3-state clock chain, with J₁, J₂ and J₃

An infinite chain has angles φ that are multiples of 120°. The energy is the sum over i of w = J₁·2cos(φᵢ − φᵢ₋₁) + J₂·2cos(φᵢ − φᵢ₋₂) + J₃·2cos(φᵢ − φᵢ₋₃). Bound the least energy per site, E₀, over all sequences, for (J₁, J₂, J₃) = (−2, 6, −1), (−7, −7, 8) and (7, 4, 1).

Only the turns φᵢ − φᵢ₋₁ matter. Write each as a digit, in units of 120°. A sequence is a walk v → v′ on 9 states, the last two symbols, and w(x) is the cost of appending x. For any function u, u(v′) − u(v) telescopes, so E₀ ≥ min [w + u(v′) − u(v)] over all steps. Any cycle's mean cost is an upper bound, and the best u reaches the minimum mean cycle.

For (−2, 6, −1), no step is cheaper than appending 0 to 12, so E₀ ≥ −4 − 6 − 2 = −12. Howard's policy iteration chooses one step p from each state, at first the cheapest. It keeps the best cycle, reroutes the states that miss it, and solves u(v) = w − (cycle mean) + u(v′) along p. The next round takes the steps of least w + u(v′). The table gives each round's p, after rerouting, and its u.

v | w(0) | w(1) | w(2) | p₁ | u₁
00 | 6 | −3 | −3 | 1 | 9/2
01 | −9 | −3 | 12 | 0 | 0
02 | −9 | 12 | −3 | 0 | 0
10 | 9 | −3 | −6 | 2 | 3/2
11 | −9 | −6 | 15 | 0 | 0
12 | −12 | 15 | −3 | 0 | −3
20 | 9 | −6 | −3 | 1 | 3/2
21 | −12 | −3 | 15 | 0 | −3
22 | −9 | 15 | −6 | 0 | 0

Round 1: repeating (0201) gives E₀ ≤ −15/2. Take u = u₁. Then no excess Δ = w + u(v′) − u(v) + 15/2 is negative:

v | u | Δ(0) | Δ(1) | Δ(2)
00 | 9/2 | 27/2 | 0 | 0
01 | 0 | 0 | 9/2 | 33/2
02 | 0 | 0 | 33/2 | 9/2
10 | 3/2 | 39/2 | 3 | 0
11 | 0 | 0 | 3/2 | 39/2
12 | −3 | 0 | 45/2 | 15/2
20 | 3/2 | 39/2 | 0 | 3
21 | −3 | 0 | 15/2 | 45/2
22 | 0 | 0 | 39/2 | 3/2

Δ vanishes along 02 → 20 → 01 → 10 → 02, which repeats (0102), so E₀ = (J₁ − 2J₂ + J₃)/2 = −15/2. No other cycle ties. A cheapest fault, …(0102) 02 (0102)…, pays 3 on 20 → 02. Now vary J₃ alone. As E₀ is concave, certificates at the crossings and limits (not shown) prove the whole table.

a ground state | E₀ | range
(1) | 2J₃ − 4 | J₃ ≤ −2
(0102) | (J₃ − 14)/2 | −2 ≤ J₃ ≤ 0
(01) | −7 − J₃ | J₃ ≥ 0

For (−7, −7, 8), no step is cheaper than appending 0 to 10, so E₀ ≥ −14 − 14 − 8 = −36.

v | w(0) | w(1) | w(2) | p₁ | u₁
00 | −12 | 6 | 6 | 1 | 42
01 | −15 | 6 | 9 | 1 | 21
02 | −15 | 9 | 6 | 2 | 21
10 | −36 | 6 | 30 | 0 | 21
11 | −15 | 30 | −15 | 2 | 0
12 | 9 | −15 | 6 | 1 | 0
20 | −36 | 30 | 6 | 0 | 21
21 | 9 | 6 | −15 | 2 | 0
22 | −15 | −15 | 30 | 1 | 0

Round 1: repeating (12) gives E₀ ≤ −15. Take u = u₁. Then no excess Δ = w + u(v′) − u(v) + 15 is negative:

v | u | Δ(0) | Δ(1) | Δ(2)
00 | 42 | 3 | 0 | 0
01 | 21 | 0 | 0 | 3
02 | 21 | 0 | 3 | 0
10 | 21 | 0 | 21 | 45
11 | 0 | 21 | 45 | 0
12 | 0 | 45 | 0 | 21
20 | 21 | 0 | 45 | 21
21 | 0 | 45 | 21 | 0
22 | 0 | 21 | 0 | 45

Δ vanishes along 12 → 21 → 12, which repeats (12), so E₀ = 2J₂ − J₁ − J₃ = −15. Other cycles, such as (001) and (002), have no excess either. In all, 8 steps on 7 states lie on such cycles. The largest eigenvalue of their adjacency matrix is the root 1.2599 of x³ − 2, whose logarithm, 0.231, is the residual entropy per site. Now vary J₂ alone.

a ground state | E₀ | range
(12) | 2J₂ − 1 | J₂ ≤ −7
(001) | −15 | −7 ≤ J₂ ≤ 7/2
(01) | (−23 − 2J₂)/2 | J₂ ≥ 7/2

For (7, 4, 1), no step is cheaper than appending 1 to 00, so E₀ ≥ −7 − 4 − 1 = −12.

v | w(0) | w(1) | w(2) | p₁ | u₁ | p₂ | u₂
00 | 24 | −12 | −12 | 1 | −6 | 1 | −6
01 | 9 | −12 | 3 | 1 | −3 | 1 | −3
02 | 9 | 3 | −12 | 2 | 3 | 2 | 3
10 | 21 | −12 | −9 | 1 | −6 | 1 | −6
11 | 9 | −9 | 0 | 1 | 0 | 1 | 0
12 | 12 | 0 | −12 | 1 | 6 | 2 | 3
20 | 21 | −9 | −12 | 1 | −3 | 1 | −3
21 | 12 | −12 | 0 | 1 | −3 | 1 | −3
22 | 9 | 0 | −9 | 1 | 6 | 1 | 6

Gaps are relative to the full range of the energy per site, from the minimum to the maximum mean cycle, 33.
Round 1: repeating (1) gives E₀ ≤ −9. The worst step, 12 → 22, gives E₀ ≥ −12 + 6 − 6 = −12, a gap of 9.1%.
Round 2: repeating (1) gives E₀ ≤ −9. Take u = u₂. Then no excess Δ = w + u(v′) − u(v) + 9 is negative:

v | u | Δ(0) | Δ(1) | Δ(2)
00 | −6 | 33 | 0 | 6
01 | −3 | 15 | 0 | 18
02 | 3 | 12 | 6 | 0
10 | −6 | 30 | 0 | 9
11 | 0 | 12 | 0 | 12
12 | 3 | 15 | 3 | 0
20 | −3 | 27 | 0 | 3
21 | −3 | 18 | 0 | 15
22 | 6 | 9 | 0 | 0

Δ vanishes along 11 → 11, which repeats (1), so E₀ = 2J₃ − J₁ − J₂ = −9. The only other such cycle, (2), shares no state with it, so there is no residual entropy. Now vary J₂ alone.

a ground state | E₀ | range
(12) | 2J₂ − 8 | J₂ ≤ 0
(1122) | (J₂ − 16)/2 | 0 ≤ J₂ ≤ 2
(1) | −5 − J₂ | J₂ ≥ 2